Testing the harmonic approximation for an octic potential on the line

(a) A particle on the line has H = −d²/dx² + V with V = x⁸/4 + x⁴/2 + x²/2 (ħ²/2m = 1). E₀ is its lowest energy. Let C be the estimate of E₀ from the harmonic approximation at the minimum of V. Prove or refute the claim E₀ ≥ C.
(b) As in (a), with V = x⁸ + x⁴/2 + x²/2.
(c) As in (a), with V = 9x⁸ + x⁴/2 + x²/2.

Bounds are rounded outwards (lower ones down, upper ones up), and in the proof C is rounded towards E₀. Gaps and percentages come from the rounded numbers as printed.

(a) The ground state has no node, so work among even states. By symmetry all formulas are written for x > 0.

V is least at x = 0, where V ≈ (1/2)x², a 1-dimensional oscillator. So C = √(1/2) = √2/2 < 0.708.

For real W(x), integrating ‖ψ′ + Wψ‖² by parts gives H = A†A + U, with A = d/dx + W and U = V + W′ − W² (W(0) = 0 leaves no boundary term). As A†A ≥ 0, E₀ ≥ inf U, and a number lies under U if the difference can be written with no negative term. With W = ax, U = x⁸/4 + x⁴/2 + (1/2 − a²)x² + a, and inf U is largest near a = 1.04. For W = x,
  W′ = 1 and W² = x²
  U = x⁸/4 + x⁴/2 − x²/2 + 1
  U − 7/8 = x⁸/4 + x⁴/2 − x²/2 + 1/8 = (1/2)(x² − 1/2)² + x⁸/4 ≥ 0
so E₀ ≥ 7/8 = 0.875. That exceeds C, so the claim is true here.

Upper bound. The mean energy of any trial state is at least E₀. The state ψ = e^(−ax²/2) has ⟨xⁿ⁺²⟩/⟨xⁿ⟩ = (n + 1)/(2a), and kinetic energy a/2. So ⟨H⟩ = a/2 + 105/(64a⁴) + 3/(8a²) + 1/(4a), which has a minimum near a = 1.84, and a = 2 gives E₀ ≤ 1 + 105/1024 + 3/32 + 1/8 = 1353/1024 < 1.322.

A more flexible state does better. Take ψ = (1 + x²)φ with φ = e^(−3x²/2), so that ψ′/φ = −3x³ − x. Averaging over the normalized φ², ⟨xⁿ⁺²⟩/⟨xⁿ⟩ = (n + 1)/6, so ⟨x²⟩ = 1/6, ⟨x⁴⟩ = 1/12, ⟨x⁶⟩ = 5/72, ⟨x⁸⟩ = 35/432, ⟨x¹⁰⟩ = 35/288 and ⟨x¹²⟩ = 385/1728. Then
  norm = ⟨x⁴ + 2x² + 1⟩ = 1/12 + 1/3 + 1 = 17/12
  kinetic = ⟨9x⁶ + 6x⁴ + x²⟩ = 5/8 + 1/2 + 1/6 = 31/24
  potential = ⟨x¹²/4 + x¹⁰/2 + 3x⁸/4 + 3x⁶/2 + 3x⁴/2 + x²/2⟩ = 385/6912 + 35/576 + 35/576 + 5/48 + 1/8 + 1/12 = 3385/6912
and E₀ ≤ (31/24 + 3385/6912)/(17/12) = 12313/9792 < 1.258.

So 0.875 ≤ E₀ ≤ 1.258, a gap of 31% of the zero-point energy. Numerically (uncertified) E₀ ≈ 1.2400. On the same scale the lower bound misses it by 29%, and the upper bounds 1.322 and 1.258 by 6.6% and 1.5%. C ≈ 0.7071 lies below the numerical E₀ by 43% of that scale.

(b) V is least at x = 0, where V ≈ (1/2)x², a 1-dimensional oscillator. So C = √(1/2) = √2/2 < 0.708.

With W = ax, U = x⁸ + x⁴/2 + (1/2 − a²)x² + a, and inf U is largest near a = 1.13. For W = x,
  W′ = 1 and W² = x²
  U = x⁸ + x⁴/2 − x²/2 + 1
  U − 7/8 = x⁸ + x⁴/2 − x²/2 + 1/8 = (1/2)(x² − 1/2)² + x⁸ ≥ 0
so E₀ ≥ 7/8 = 0.875. That exceeds C, so the claim is true here.

Upper bound. The state ψ = e^(−ax²/2) has ⟨xⁿ⁺²⟩/⟨xⁿ⟩ = (n + 1)/(2a), and kinetic energy a/2. So ⟨H⟩ = a/2 + 105/(16a⁴) + 3/(8a²) + 1/(4a), which has a minimum near a = 2.32, and a = 5/2 gives E₀ ≤ 5/4 + 21/125 + 3/50 + 1/10 = 789/500 = 1.578.

A more flexible state does better. Take ψ = (1 + 7x²/6)φ with φ = e^(−7x²/4), so that ψ′/φ = −49x³/12 − 7x/6. Averaging over the normalized φ², ⟨xⁿ⁺²⟩/⟨xⁿ⟩ = (n + 1)/7, so ⟨x²⟩ = 1/7, ⟨x⁴⟩ = 3/49, ⟨x⁶⟩ = 15/343, ⟨x⁸⟩ = 15/343, ⟨x¹⁰⟩ = 135/2401 and ⟨x¹²⟩ = 1485/16807. Then
  norm = ⟨49x⁴/36 + 7x²/3 + 1⟩ = 1/12 + 1/3 + 1 = 17/12
  kinetic = ⟨2401x⁶/144 + 343x⁴/36 + 49x²/36⟩ = 35/48 + 7/12 + 7/36 = 217/144
  potential = ⟨49x¹²/36 + 7x¹⁰/3 + 121x⁸/72 + 133x⁶/72 + 5x⁴/3 + x²/2⟩ = 165/1372 + 45/343 + 605/8232 + 95/1176 + 5/49 + 1/14 = 596/1029
and E₀ ≤ (217/144 + 596/1029)/(17/12) < 1.473.

So 0.875 ≤ E₀ ≤ 1.473, a gap of 41% of the zero-point energy. Numerically (uncertified) E₀ ≈ 1.4471. On the same scale the lower bound misses it by 40%, and the upper bounds 1.578 and 1.473 by 9.0% and 1.8%. C ≈ 0.7071 lies below the numerical E₀ by 51% of that scale.

(c) V is least at x = 0, where V ≈ (1/2)x², a 1-dimensional oscillator. So C = √(1/2) = √2/2 < 0.708.

With W = ax, U = 9x⁸ + x⁴/2 + (1/2 − a²)x² + a, and inf U is largest near a = 1.49. For W = x,
  W′ = 1 and W² = x²
  U = 9x⁸ + x⁴/2 − x²/2 + 1
  U − 7/8 = 9x⁸ + x⁴/2 − x²/2 + 1/8 = (1/2)(x² − 1/2)² + 9x⁸ ≥ 0
so E₀ ≥ 7/8 = 0.875. That exceeds C, so the claim is true here.

Upper bound. The state ψ = e^(−ax²/2) has ⟨xⁿ⁺²⟩/⟨xⁿ⟩ = (n + 1)/(2a), and kinetic energy a/2. So ⟨H⟩ = a/2 + 945/(16a⁴) + 3/(8a²) + 1/(4a), which has a minimum near a = 3.48, and a = 4 gives E₀ ≤ 2 + 945/4096 + 3/128 + 1/16 = 9489/4096 < 2.317.

A more flexible state does better. Take ψ = (1 + 7x²/4)φ with φ = e^(−21x²/8), so that ψ′/φ = −147x³/16 − 7x/4. Averaging over the normalized φ², ⟨xⁿ⁺²⟩/⟨xⁿ⟩ = 2(n + 1)/21, so ⟨x²⟩ = 2/21, ⟨x⁴⟩ = 4/147, ⟨x⁶⟩ = 40/3087, ⟨x⁸⟩ = 80/9261, ⟨x¹⁰⟩ = 160/21609 and ⟨x¹²⟩ = 3520/453789. Then
  norm = ⟨49x⁴/16 + 7x²/2 + 1⟩ = 1/12 + 1/3 + 1 = 17/12
  kinetic = ⟨21609x⁶/256 + 1029x⁴/32 + 49x²/16⟩ = 35/32 + 7/8 + 7/24 = 217/96
  potential = ⟨441x¹²/16 + 63x¹⁰/2 + 337x⁸/32 + 105x⁶/32 + 9x⁴/4 + x²/2⟩ = 220/1029 + 80/343 + 1685/18522 + 25/588 + 3/49 + 1/21 = 25537/37044
and E₀ ≤ (217/96 + 25537/37044)/(17/12) < 2.083.

So 0.875 ≤ E₀ ≤ 2.083, a gap of 60% of the zero-point energy. Numerically (uncertified) E₀ ≈ 2.0291. On the same scale the lower bound misses it by 57%, and the upper bounds 2.317 and 2.083 by 14% and 2.7%. C ≈ 0.7071 lies below the numerical E₀ by 65% of that scale.